A wire network of five cells at flux 1/12 per square

· · · 1 ·
2 2 3 1 4
2 2 2 2 ·
· 2 2 5 ·

Equal digits mark the unit squares of one cell, and thin wires follow the cells' outlines. With f = 1/12 flux quanta per square, bound the lowest eigenvalue λ of (−i d/ds − a)², where a is the vector potential along a wire and junctions are Kirchhoff. In a superconductor, λ sets the Little–Parks shift of Tc.

Bounds are rounded outwards (lower ones down, upper ones up). Percentages come from the printed bounds.

From the picture's lower left corner, the junctions are at A(2, 3), B(3, 3), C(4, 3), D(3, 2), E(4, 2), F(4, 1), G(3, 0). A ring of length P whose flux is δ from an integer costs at least (2πδ/P)². Share out each wire's kinetic energy among rings:

cells enclosed | wires | P | flux | level | share | share×level ≥
1 | BC BD CE DE | 6 | 1/6 | π²/324 | 1/10 | 0.0030
2 | AD AG DE EF FG′ | 14 | 2/3 | π²/441 | 3/10 | 0.0067
3 | AB AD BD | 4 | 1/12 | π²/576 | 3/10 | 0.0051
4 | CE CE′ | 4 | 1/12 | π²/576 | 1/2 | 0.0085
5 | FG FG′ | 4 | 1/12 | π²/576 | 1/2 | 0.0085
1, 2 | AD AG BC BD CE EF FG′ | 18 | 5/6 | π²/2916 | 1/10 | 0.0003
1, 4 | BC BD CE′ DE | 8 | 1/4 | π²/256 | 1/10 | 0.0038
2, 3 | AB AG BD DE EF FG′ | 14 | 3/4 | π²/784 | 1/10 | 0.0012
2, 5 | AD AG DE EF FG | 14 | 3/4 | π²/784 | 1/5 | 0.0025
1, 3, 4 | AB AD BC CE′ DE | 10 | 1/3 | π²/225 | 1/10 | 0.0043
2, 3, 5 | AB AG BD DE EF FG | 14 | 5/6 | π²/1764 | 1/10 | 0.0005
1, 2, 3, 4, 5 | AB AG BC CE′ EF FG | 18 | 13/12 | π²/11664 | 1/5 | 0.0001

No wire's shares may exceed 1 in all, and each wire collects share×level from every ring through it. The phase θ is for later.

wire | cells beside it | ℓ | θ = 2πf∫x dy | share used | cost per probability
AB | 3 | 1 | 0 | 4/5 | 0.0051 + 0.0012 + 0.0043 + 0.0005 + 0.0001 = 0.0112
AD | 2, 3 | 2 | −π/3 | 1 | 0.0067 + 0.0051 + 0.0003 + 0.0025 + 0.0043 = 0.0189
AG | 2 | 8 | −π/6 | 1 | 0.0067 + 0.0003 + 0.0012 + 0.0025 + 0.0005 + 0.0001 = 0.0113
BC | 1 | 3 | −π/6 | 3/5 | 0.0030 + 0.0003 + 0.0038 + 0.0043 + 0.0001 = 0.0115
BD | 1, 3 | 1 | −π/2 | 4/5 | 0.0030 + 0.0051 + 0.0003 + 0.0038 + 0.0012 + 0.0005 = 0.0139
CE | 1, 4 | 1 | −2π/3 | 7/10 | 0.0030 + 0.0085 + 0.0003 = 0.0118
CE′ | 4 | 3 | −5π/6 | 9/10 | 0.0085 + 0.0038 + 0.0043 + 0.0001 = 0.0167
DE | 1, 2 | 1 | 0 | 1 | 0.0030 + 0.0067 + 0.0038 + 0.0012 + 0.0025 + 0.0043 + 0.0005 = 0.0220
EF | 2 | 1 | −2π/3 | 1 | 0.0067 + 0.0003 + 0.0012 + 0.0025 + 0.0005 + 0.0001 = 0.0113
FG | 5 | 2 | −2π/3 | 1 | 0.0085 + 0.0025 + 0.0005 + 0.0001 = 0.0116
FG′ | 2, 5 | 2 | −π/2 | 1 | 0.0067 + 0.0085 + 0.0003 + 0.0012 = 0.0167

The cheapest wire bounds the whole, so λ ≥ 0.0112, set by AB. From above, London's trial state has constant modulus. If its phase winds (0, 1, 0, 0, 0) times around the cells, its loop currents 2πj obey Kirchhoff's equations, with lengths as resistances and winding − flux as the source:

6j₁ − j₂ − j₃ − j₄ = −1/6
−j₁ + 14j₂ − 2j₃ − 2j₅ = 1 − 2/3
−j₁ − 2j₂ + 4j₃ = −1/12
−j₁ + 4j₄ = −1/12
−2j₂ + 4j₅ = −1/12

Thus j = (−8, 4, −5, −7, −3)/240, and Σj×(right side) = 47/2880. Times 4π², over the total length 25, this gives λ ≤ 0.02578. The windings (0, 0, 0, 0, 0) give the next-lowest value, 0.1094.

Solving on each wire gives an exact count. The levels below k² number Σ⌊kℓ/π⌋ plus the negative pivots of the Hermitian matrix with diagonal Σ cot kℓ and off-diagonals −Σexp(iθ)/sin kℓ.

Here every kℓ is below π, so only the pivots count.

k | pivots, A to G | count
0.1568 | 9.74, 10.4, 9.79, 7.69, 7.47, 7.00, 0.0023 | 0
0.1569 | 9.73, 10.4, 9.78, 7.68, 7.46, 7.00, −0.0020 | 1

The count gives 0.024586 ≤ λ ≤ 0.024618. The rings reach 45% of that upper bound, and London's exceeds it by 4.7%.

The three methods at this and other fields:

flux f | rings' bound, best shares | λ | London's bound | windings
1/12 | 0.0123 | 0.024586 to 0.024618 | 0.0258 | (0, 1, 0, 0, 0)
1/6 | 0.0412 | 0.0688 to 0.0689 | 0.104 | (0, 2, 0, 0, 0)
1/4 | 0.0381 | 0.0722 to 0.0723 | 0.118 | (1, 2, 0, 0, 0)
1/3 | 0.0215 | 0.0815 to 0.0816 | 0.140 | (1, 3, 0, 0, 0)
5/12 | 0.0248 | 0.0925 to 0.0926 | 0.214 | (1, 4, 0, 0, 0)
1/2 | 0.0474 | 0.0953 to 0.0954 | 0.297 | (1, 4, 0, 1, 1)